# Finding the square that refutes an approximate density matrix: one Cl–F σ bond and two lone pairs of ClF at 2.20 Å

ClF, with its nuclei 2.20 Å apart along z. We keep 6 electrons in 4 localized RHF/cc-pVDZ orbitals, and freeze the other 20. Filled in the mean field: 1 = p(F), 2 = p(Cl), 3 = σ(Cl–F). Empty: 4 = σ*(Cl–F).

H = Σ h_pq E_pq + ½ Σ (pq|rs) (E_pq E_rs − δ_qr E_ps), where E_pq = a†_p↑ a_q↑ + a†_p↓ a_q↓. It is defined by these rounded integrals, in units of 10 millihartree, with h_pq = h_qp and (pq|rs) = (qp|rs) = (rs|pq). Any others are zero.
h11 = −318, h22 = −218, h33 = −297, h44 = −260, h12 = −1, h34 = 43
(11|11) = 91, (11|22) = 23, (11|33) = 60, (11|44) = 49, (22|22) = 54, (22|33) = 33, (22|44) = 39, (33|33) = 56, (33|44) = 50, (44|44) = 49
(13|13) = 3, (14|14) = 2, (23|23) = 1, (24|24) = 2, (34|34) = 21
(11|12) = −1, (11|34) = −27, (22|34) = 11, (33|34) = −13, (44|34) = −5
(13|14) = −2, (23|24) = 1

Proved bounds are rounded outwards. Means, estimates and other approximate numbers below are rounded one at a time, so a list of them can miss its exact total in the last digit, and one that shows as zero may just be small.

Several common approximations to the lowest energy E of 6 electrons aren't the energy of any state, so they can fall below E. When one does, its one- and two-electron density matrices must give a negative mean to some operator that is really nonnegative. The aim is to find a simple one, a square |A|² = A†A, since the same squares are what a rigorous lower bound would need.

## A trial state

H is small enough to diagonalize numerically, so we use the ground state and its energy to choose a short trial state, allowing up to six configurations and 20 determinants in all. For an upper bound, mix these configurations, where |22↑↓⟩ means a†_1↑ a†_1↓ a†_2↑ a†_2↓ a†_3↑ a†_4↓ acting on the vacuum, and so on:
φ1 = |2220⟩
φ2 = |2202⟩
φ3 = |22↑↓⟩ − |22↓↑⟩
φ4 = |2022⟩
The determinant |2220⟩ has the energy −2·318 − 2·218 − 2·297 + 91 + 54 + 56 + 4·23 + 4·60 + 4·33 − 2·3 − 2·1 = −1009. By the Slater–Condon rules, the lower triangle of ⟨φi|H + 1009|φj⟩ is
φ1: 0
φ2: 21, 47
φ3: −2, 14, 84
φ4: 2, 1, −2, 39
Take ψ = 50 φ1 − 20 φ2 + 4 φ3 − 2 φ4. Then ⟨ψ|H + 1009|ψ⟩ = −25028 and ⟨ψ|ψ⟩ = 2936, so E ≤ −1009 − 25028/2936 ≤ −1017.52.

## Three approximations

For each excited configuration φk, let v be its matrix element with φ1, d its diagonal element in the matrix above, and s = ⟨φk|φk⟩. Second-order (Epstein–Nesbet) perturbation theory gives it the amplitude −v/d and lowers the energy by v²/d. Treating the excitations as independent solves each 2 × 2 problem with φ1 exactly, which lowers the energy by √((d/2s)² + v²/s) − d/2s. The coupled electron pair approximation CEPA(0) keeps the couplings between the excitations, and solves Σ_l K_kl t_l = −v_k, with K the excited configurations' block of the matrix above. Each excitation then lowers the energy by −v t. We confine all three methods to these configurations, which we picked from the single and double excitations of φ1 in the ground state.

| configuration | v | d | s | second order | independent | CEPA(0) t | −v t |
| --- | --- | --- | --- | --- | --- | --- | --- |
| φ2 | 21 | 47 | 1 | 9.38 | 8.02 | −0.4766 | 10.01 |
| φ3 | −2 | 84 | 2 | 0.05 | 0.05 | 0.102 | 0.20 |
| φ4 | 2 | 39 | 1 | 0.10 | 0.10 | −0.034 | 0.07 |

The energies are about −1018.53 from second-order perturbation theory, −1017.17 from independent excitations and −1019.28 from CEPA(0). Diagonalizing gives E ≈ −1017.55 (computed, not proved), so two of them are too low. Consider second-order perturbation theory.

## Its density matrices

For u = φ1 + t φk, and E₁ the energy of φ1, ⟨u|H − E₁|u⟩ is 2tv + t²d, which is −v²/d at t = −v/d. So the method's energy is Σ w ⟨u|H|u⟩ for these unnormalized vectors u and weights w, with the amplitudes rounded:
u1 = φ1 − 0.447 φ2, with w = 1
u2 = φ1 + 0.024 φ3, with w = 1
u3 = φ1 − 0.051 φ4, with w = 1
u4 = φ1, with w = −2.203562
The last weight makes Σ w ⟨u|u⟩ = 1. With these rounded amplitudes, taking the means of all one- and two-electron operators by the same rule gives the energy −1018.53 and the occupations (2.000, 1.995, 1.599, 0.406), after rounding. Only φ1 has a negative weight. So a square can be negative only if it is smaller on the other vectors, taken together, than on φ1, for their lengths.

## The search

Let P_pp = a_p↓ a_p↑ and P_pq = a_q↓ a_p↑ + a_p↓ a_q↑ remove singlet pairs, let R_pq = (√2 a_q↑ a_p↑, a_q↓ a_p↑ + a_q↑ a_p↓, √2 a_q↓ a_p↓) remove a triplet pair, and let S_pq = ½ a_p† σ a_q, with σ the Pauli matrices. Write P12 for P_pq with p = 1 and q = 2, and so on, and sum a vector's square over its components. Squares of the P and R make up the D condition, those of their adjoints the Q condition, and those of the E and S the G condition. In each of the six types P, R, P†, R†, E and S, start from an operator A that annihilates φ1, and an operator B that takes φ1, or another configuration, to the same place as A takes an excited configuration. The mean of |A + cB|² is least at c = −⟨A†B⟩/⟨B†B⟩, where it is ⟨A†A⟩ − ⟨A†B⟩²/⟨B†B⟩. To find such pairs, compute these means for every A that annihilates φ1 and every B of its type that doesn't, apart from the E_pp and S_pp.

Of the 18 pairs with |⟨A†B⟩| > 0.02 and ⟨B†B⟩ > 0.1, the table has the eight with the largest ⟨A†B⟩²/⟨B†B⟩, taking at most two of each type.

| A | B | ⟨A†A⟩ | ⟨A†B⟩ | ⟨B†B⟩ | least mean |
| --- | --- | --- | --- | --- | --- |
| P44 | P33 | 0.2024 | −0.4470 | 0.7990 | −0.0477 |
| R14 | R13 | 1.2179 | 0.1440 | 4.7977 | 1.2136 |
| R24 | R23 | 1.2023 | 0.1440 | 4.7821 | 1.1980 |
| P33† | P44† | 0.1998 | −0.4470 | 0.7964 | −0.0511 |
| E24 | E42 | 0.0052 | −0.1020 | 1.5940 | −0.0013 |
| E34 | E43 | 0.4019 | −0.8940 | 1.5952 | −0.0991 |
| S24 | S42 | 0.0039 | 0.0765 | 1.1955 | −0.0010 |
| S34 | S43 | 0.2997 | 0.6705 | 1.1947 | −0.0766 |

An operator can take part in several excitations, and then it needs a partner for each. So in each type, take up to ten operators from the leading pairs, and try every set of two to four of them that has an A and a B and is connected by means above 0.02 in size. The best set is the one whose matrix of means ⟨X†Y⟩ has the lowest eigenvalue, after a penalty for each extra operator. Of the 27 sets tried, the best in each type has only two operators.

## A negative square

Among the best sets of each type, the most negative eigenvalue is about −0.0763, and comes from moving an electron. Rounding its eigenvector gives the square
|E34 + 0.53 E43|²
Its matrix elements ⟨u|·|u⟩ in u1, u2, u3 and u4 are about 0.01378, 0.56475, 0.56180 and 0.56180. With their weights these add up to about −0.09763, and exact arithmetic confirms that the sum is negative. In ψ, which is a real state, the same square has the mean 0.05670.

## Result

So it is proved that no state, pure or mixed, has these density matrices: they break the G condition. The lowest eigenvalues of the whole D, Q and G matrices, in these operators, are about −0.0481, −0.0583 and −0.0805. Imposing all three conditions and minimizing gives a lower bound of about −1017.55 (computed, not proved), which rules out the approximate energy too, by 0.98.

# The same method for 6 electrons in 5 orbitals of ketene

Ketene (C₂H₂O, SMILES C=C=O, with its heavy atoms numbered from the left). It lies in the yz plane. Bond lengths in Å: C1–C2 1.29; C2–O 1.16. We keep 6 electrons in 5 localized RHF/6-31G orbitals, and freeze the other 16. Filled in the mean field: 1 = πy(C2–O), 2 = px(O), 3 = πx(C1–C2). Empty: 4 = πy*(C2–O), 5 = πx*(C1–C2–O).

H = Σ h_pq E_pq + ½ Σ (pq|rs) (E_pq E_rs − δ_qr E_ps), where E_pq = a†_p↑ a_q↑ + a†_p↓ a_q↓. It is defined by these rounded integrals, in millihartree, with h_pq = h_qp and (pq|rs) = (qp|rs) = (rs|pq). Any others are zero.
h11 = −2941, h22 = −2977, h33 = −2048, h44 = −2368, h55 = −2014, h14 = 239, h23 = −187, h25 = −221, h35 = 311
(11|11) = 608, (11|22) = 588, (11|33) = 298, (11|44) = 525, (11|55) = 400, (22|22) = 701, (22|33) = 281, (22|44) = 484, (22|55) = 403, (33|33) = 472, (33|44) = 382, (33|55) = 451, (44|44) = 570, (44|55) = 464, (55|55) = 497
(12|12) = 28, (13|13) = 4, (14|14) = 152, (15|15) = 9, (23|23) = 15, (24|24) = 13, (25|25) = 83, (34|34) = 10, (35|35) = 124, (45|45) = 18
(11|14) = −109, (11|23) = 24, (11|25) = 87, (11|35) = −89, (22|14) = −139, (22|23) = 17, (22|25) = 140, (22|35) = −84, (33|14) = 70, (33|23) = 2, (33|25) = −63, (33|35) = 22, (44|14) = 15, (44|23) = 33, (44|25) = 14, (44|35) = −97, (55|14) = 44, (55|23) = 20, (55|25) = −31, (55|35) = −41
(12|13) = 2, (12|15) = 6, (12|24) = −14, (12|34) = 5, (12|45) = −12, (13|15) = −4, (13|24) = 3, (13|34) = 5, (13|45) = −6, (14|23) = 15, (14|25) = −90, (14|35) = −14, (15|24) = −9, (15|34) = −6, (15|45) = 5, (23|25) = −8, (23|35) = −39, (24|34) = 3, (25|35) = −7, (34|45) = −10

Several common approximations to the lowest energy E of 6 electrons aren't the energy of any state, so they can fall below E.

## A trial state

H is small enough to diagonalize numerically, so we use the ground state and its energy to choose a short trial state, allowing up to six configurations and 20 determinants in all. For an upper bound, mix these configurations, where |↑22↓0⟩ means a†_1↑ a†_2↑ a†_2↓ a†_3↑ a†_3↓ a†_4↓ acting on the vacuum, and so on:
φ1 = |22200⟩
φ2 = |02220⟩
φ3 = |22002⟩
φ4 = |↑↑2↓↓⟩ − |↑↓2↓↑⟩ − |↓↑2↑↓⟩ + |↓↓2↑↑⟩
φ5 = |20202⟩
φ6 = |↑22↓0⟩ − |↓22↑0⟩
The determinant |22200⟩ has the energy −2·2941 − 2·2977 − 2·2048 + 608 + 701 + 472 + 4·588 + 4·298 + 4·281 − 2·28 − 2·4 − 2·15 = −9577. By the Slater–Condon rules, the lower triangle of ⟨φi|H + 9577|φj⟩ is
φ1: 0
φ2: 152, 1046
φ3: 124, 0, 843
φ4: 342, 336, 0, 5556
φ5: 83, 0, 15, 336, 1470
φ6: 2, 250, 0, 280, 0, 1222
Take ψ = 100 φ1 − 13 φ2 − 14 φ3 − 5 φ4 − 4 φ5 + 3 φ6. Then ⟨ψ|H + 9577|ψ⟩ = −603280 and ⟨ψ|ψ⟩ = 10499, so E ≤ −9577 − 603280/10499 ≤ −9634.4.

## Three approximations

| configuration | v | d | s | second order | independent | CEPA(0) t | −v t |
| --- | --- | --- | --- | --- | --- | --- | --- |
| φ2 | 152 | 1046 | 1 | 22.1 | 21.6 | −0.1376 | 20.9 |
| φ3 | 124 | 843 | 1 | 18.2 | 17.9 | −0.146 | 18.1 |
| φ4 | 342 | 5556 | 4 | 21.1 | 20.7 | −0.0526 | 18.0 |
| φ5 | 83 | 1470 | 1 | 4.7 | 4.7 | −0.043 | 3.6 |
| φ6 | 2 | 1222 | 2 | 0.0 | 0.0 | 0.039 | −0.1 |

The energies are about −9643.1 from second-order perturbation theory, −9641.9 from independent excitations and −9637.5 from CEPA(0). Diagonalizing gives E ≈ −9641.5 (computed, not proved), so two of them are too low. Consider independent excitations.

## Its density matrices

For u = φ1 + t φk, and E₁ the energy of φ1, ⟨u|H − E₁|u⟩ is 2tv + t²d. Dividing by ⟨u|u⟩ and minimizing solves the 2 × 2 problem. So the method's energy is Σ w ⟨u|H|u⟩ for these unnormalized vectors u and weights w, with the amplitudes rounded:
u1 = φ1 − 0.142 φ2, with w = 1/1.020164
u2 = φ1 − 0.144 φ3, with w = 1/1.020736
u3 = φ1 − 0.061 φ4, with w = 1/1.014884
u4 = φ1 − 0.056 φ5, with w = 1/1.003136
u5 = φ1 − 0.002 φ6, with w = 1/1.000008
u6 = φ1, with w = −4
With these rounded amplitudes, taking the means of all one- and two-electron operators by the same rule gives the energy −9641.9 and the occupations (1.946, 1.979, 1.959, 0.054, 0.062), after rounding. Only φ1 has a negative weight. So a square can be negative only if it is smaller on the other vectors, taken together, than on φ1, for their lengths.

## The search

Of the 22 pairs with |⟨A†B⟩| > 0.02 and ⟨B†B⟩ > 0.1, the table has the eight with the largest ⟨A†B⟩²/⟨B†B⟩, taking at most two of each type.

| A | B | ⟨A†A⟩ | ⟨A†B⟩ | ⟨B†B⟩ | least mean |
| --- | --- | --- | --- | --- | --- |
| P55 | P33 | 0.0234 | −0.1411 | 0.9797 | 0.0031 |
| R45 | R12 | 0.0220 | 0.3606 | 5.7966 | −0.0004 |
| P33† | P55† | 0.0203 | −0.1411 | 0.9619 | −0.0004 |
| R12† | R45† | 0.0220 | 0.3606 | 5.6747 | −0.0009 |
| E14 | E41 | 0.06888 | −0.27839 | 1.96047 | 0.0293 |
| E35 | E53 | 0.04063 | −0.28215 | 1.93845 | −0.0004 |
| S14 | S41 | 0.0296 | 0.2088 | 1.4483 | −0.0005 |
| S35 | S53 | 0.0305 | 0.2116 | 1.4538 | −0.0003 |

Of the 29 sets tried, here is the best in each type, unless it has only two operators, with the lower triangle of its matrix of means.

For adding a singlet pair:
P22†: 0.0031
P33†: 0.0000, 0.0203
P55†: −0.0558, −0.1411, 0.9619
Before rounding, its lowest eigenvalue is about −0.0083.

For moving an electron:
E14: 0.0689
E25: 0.0000, 0.0356
E41: −0.2784, 0.2404, 1.9605
E52: 0.2404, −0.1116, 0.0000, 1.9531
Before rounding, its lowest eigenvalue is about −0.0459.

## A negative square

Among the best sets of each type, the most negative eigenvalue is about −0.0459, and comes from moving an electron. Rounding its eigenvector gives the square
|−0.99 E14 + E25 − 0.26 E41 + 0.18 E52|²
Its matrix elements ⟨u|·|u⟩ in u1, u2, u3, u4, u5 and u6 are about 0.09463, 0.20280, 0.04808, 0.16638, 0.20002 and 0.20000. With their weights these add up to about −0.09531, and exact arithmetic confirms that the sum is negative. In ψ, which is a real state, the same square has the mean 0.01748.

## Result

So it is proved that no state, pure or mixed, has these density matrices: they break the G condition. The lowest eigenvalues of the whole D, Q and G matrices, in these operators, are about −0.0004, −0.0083 and −0.0459. Imposing all three conditions and minimizing gives a lower bound of about −9643.5 (computed, not proved), which is 1.6 below the approximate energy. So these squares rule out the method's density matrices, but this bound doesn't rule out its energy.

# The same method for 6 electrons in 5 orbitals of ketene with its C2–O bond stretched to 2.00 Å

Ketene (C₂H₂O, SMILES C=C=O, with its heavy atoms numbered from the left), with its C2–O bond stretched from 1.16 to 2.00 Å. It lies in the yz plane. Bond lengths in Å: C1–C2 1.29. We keep 6 electrons in 5 localized RHF/6-31G orbitals, and freeze the other 16. Filled in the mean field: 1 = py(O), 2 = px(O), 3 = πx(C1–C2). Empty: 4 = py(C2), 5 = πx*(C1–C2).

H = Σ h_pq E_pq + ½ Σ (pq|rs) (E_pq E_rs − δ_qr E_ps), where E_pq = a†_p↑ a_q↑ + a†_p↓ a_q↓. It is defined by these rounded integrals, in millihartree, with h_pq = h_qp and (pq|rs) = (qp|rs) = (rs|pq). Any others are zero.
h11 = −2995, h22 = −3008, h33 = −1699, h44 = −1722, h55 = −1451, h14 = 140, h23 = −23, h25 = −106, h35 = 184
(11|11) = 768, (11|22) = 698, (11|33) = 197, (11|44) = 261, (11|55) = 216, (22|22) = 781, (22|33) = 196, (22|44) = 255, (22|55) = 216, (33|33) = 463, (33|44) = 427, (33|55) = 472, (44|44) = 601, (44|55) = 462, (55|55) = 505
(12|12) = 38, (14|14) = 13, (15|15) = 1, (23|23) = 1, (24|24) = 1, (25|25) = 6, (34|34) = 14, (35|35) = 143, (45|45) = 19
(11|14) = −69, (11|23) = 1, (11|25) = 42, (11|35) = −47, (22|14) = −60, (22|23) = 1, (22|25) = 49, (22|35) = −47, (33|14) = 22, (33|23) = −2, (33|25) = −17, (33|35) = 5, (44|14) = 33, (44|23) = 5, (44|25) = −12, (44|35) = −106, (55|14) = 24, (55|23) = −1, (55|25) = −17, (55|35) = −13
(12|15) = 3, (12|24) = −5, (12|34) = 1, (12|45) = −1, (13|34) = 1, (13|45) = −1, (14|23) = 1, (14|25) = −7, (14|35) = −6, (15|24) = −1, (15|34) = −1, (15|45) = 2, (23|35) = −9, (24|34) = 1, (24|45) = −1, (25|35) = −3, (34|45) = −14

Several common approximations to the lowest energy E of 6 electrons aren't the energy of any state, so they can fall below E.

## A trial state

H is small enough to diagonalize numerically, so we use the ground state and its energy to choose a short trial state, allowing up to six configurations and 20 determinants in all. For an upper bound, mix these configurations, where |2↑↓02⟩ means a†_1↑ a†_1↓ a†_2↑ a†_3↓ a†_5↑ a†_5↓ acting on the vacuum, and so on:
φ1 = |22200⟩
φ2 = |22002⟩
φ3 = |22020⟩
φ4 = |2↑↓02⟩ − |2↓↑02⟩
The determinant |22200⟩ has the energy −2·2995 − 2·3008 − 2·1699 + 768 + 781 + 463 + 4·698 + 4·197 + 4·196 − 2·38 − 2·1 = −9106. By the Slater–Condon rules, the lower triangle of ⟨φi|H + 9106|φj⟩ is
φ1: 0
φ2: 143, 682
φ3: 14, 19, 558
φ4: 6, −38, 0, 1636
Take ψ = 100 φ1 − 20 φ2 − 2 φ3 − φ4. Then ⟨ψ|H + 9106|ψ⟩ = −302132 and ⟨ψ|ψ⟩ = 10406, so E ≤ −9106 − 302132/10406 ≤ −9135.0.

## Three approximations

| configuration | v | d | s | second order | independent | CEPA(0) t | −v t |
| --- | --- | --- | --- | --- | --- | --- | --- |
| φ2 | 143 | 682 | 1 | 29.98 | 28.77 | −0.20965 | 29.98 |
| φ3 | 14 | 558 | 1 | 0.35 | 0.35 | −0.018 | 0.25 |
| φ4 | 6 | 1636 | 2 | 0.02 | 0.02 | −0.009 | 0.05 |

The energies are about −9136.4 from second-order perturbation theory, −9135.1 from independent excitations and −9136.3 from CEPA(0). Diagonalizing gives E ≈ −9135.5 (computed, not proved), so two of them are too low. Consider CEPA(0).

## Its density matrices

The linear equations make ⟨u|H − E₁|u⟩ stationary, for u = φ1 + Σ t φ and E₁ the energy of φ1, and its value is then Σ v t. So the method's energy is Σ w ⟨u|H|u⟩ for these unnormalized vectors u and weights w, with the amplitudes rounded:
u1 = φ1 − 0.21 φ2 − 0.018 φ3 − 0.009 φ4, with w = 1
u2 = φ1, with w = −0.044586
With these rounded amplitudes, taking the means of all one- and two-electron operators by the same rule gives the energy −9136.3 and the occupations (2.000, 2.000, 1.911, 0.001, 0.089), after rounding. Only φ1 has a negative weight. So a square can be negative only if it is smaller on u1 than on φ1, for their lengths.

## The search

The table has all six pairs with |⟨A†B⟩| > 0.02 and ⟨B†B⟩ > 0.1.

| A | B | ⟨A†A⟩ | ⟨A†B⟩ | ⟨B†B⟩ | least mean |
| --- | --- | --- | --- | --- | --- |
| P55 | P33 | 0.0443 | −0.2100 | 0.9554 | −0.0019 |
| P33† | P55† | 0.0444 | −0.2100 | 0.9557 | −0.0017 |
| E34 | E43 | 0.00065 | −0.03600 | 1.91099 | 0.0000 |
| E35 | E53 | 0.08836 | −0.42000 | 1.91083 | −0.0040 |
| S34 | S43 | 0.0005 | 0.0270 | 1.4332 | 0.0000 |
| S35 | S53 | 0.06627 | 0.31500 | 1.43312 | −0.0030 |

Of the six sets tried, the best in each type has only two operators.

## A negative square

Among the best sets of each type, the most negative eigenvalue is about −0.0038, and comes from moving an electron. Rounding its eigenvector gives the square
|E35 + 0.22 E53|²
Its matrix elements ⟨u|·|u⟩ in u1 and u2 are about 0.000362 and 0.096800. With their weights these add up to about −0.00395, and exact arithmetic confirms that the sum is negative. In ψ, which is a real state, the same square has the mean 0.00096.

## Result

So it is proved that no state, pure or mixed, has these density matrices: they break the G condition. The lowest eigenvalues of the whole D, Q and G matrices, in these operators, are about −0.0020, −0.0019 and −0.0039. Imposing all three conditions and minimizing gives a lower bound of about −9135.5 (computed, not proved), which rules out the approximate energy too, by 0.8.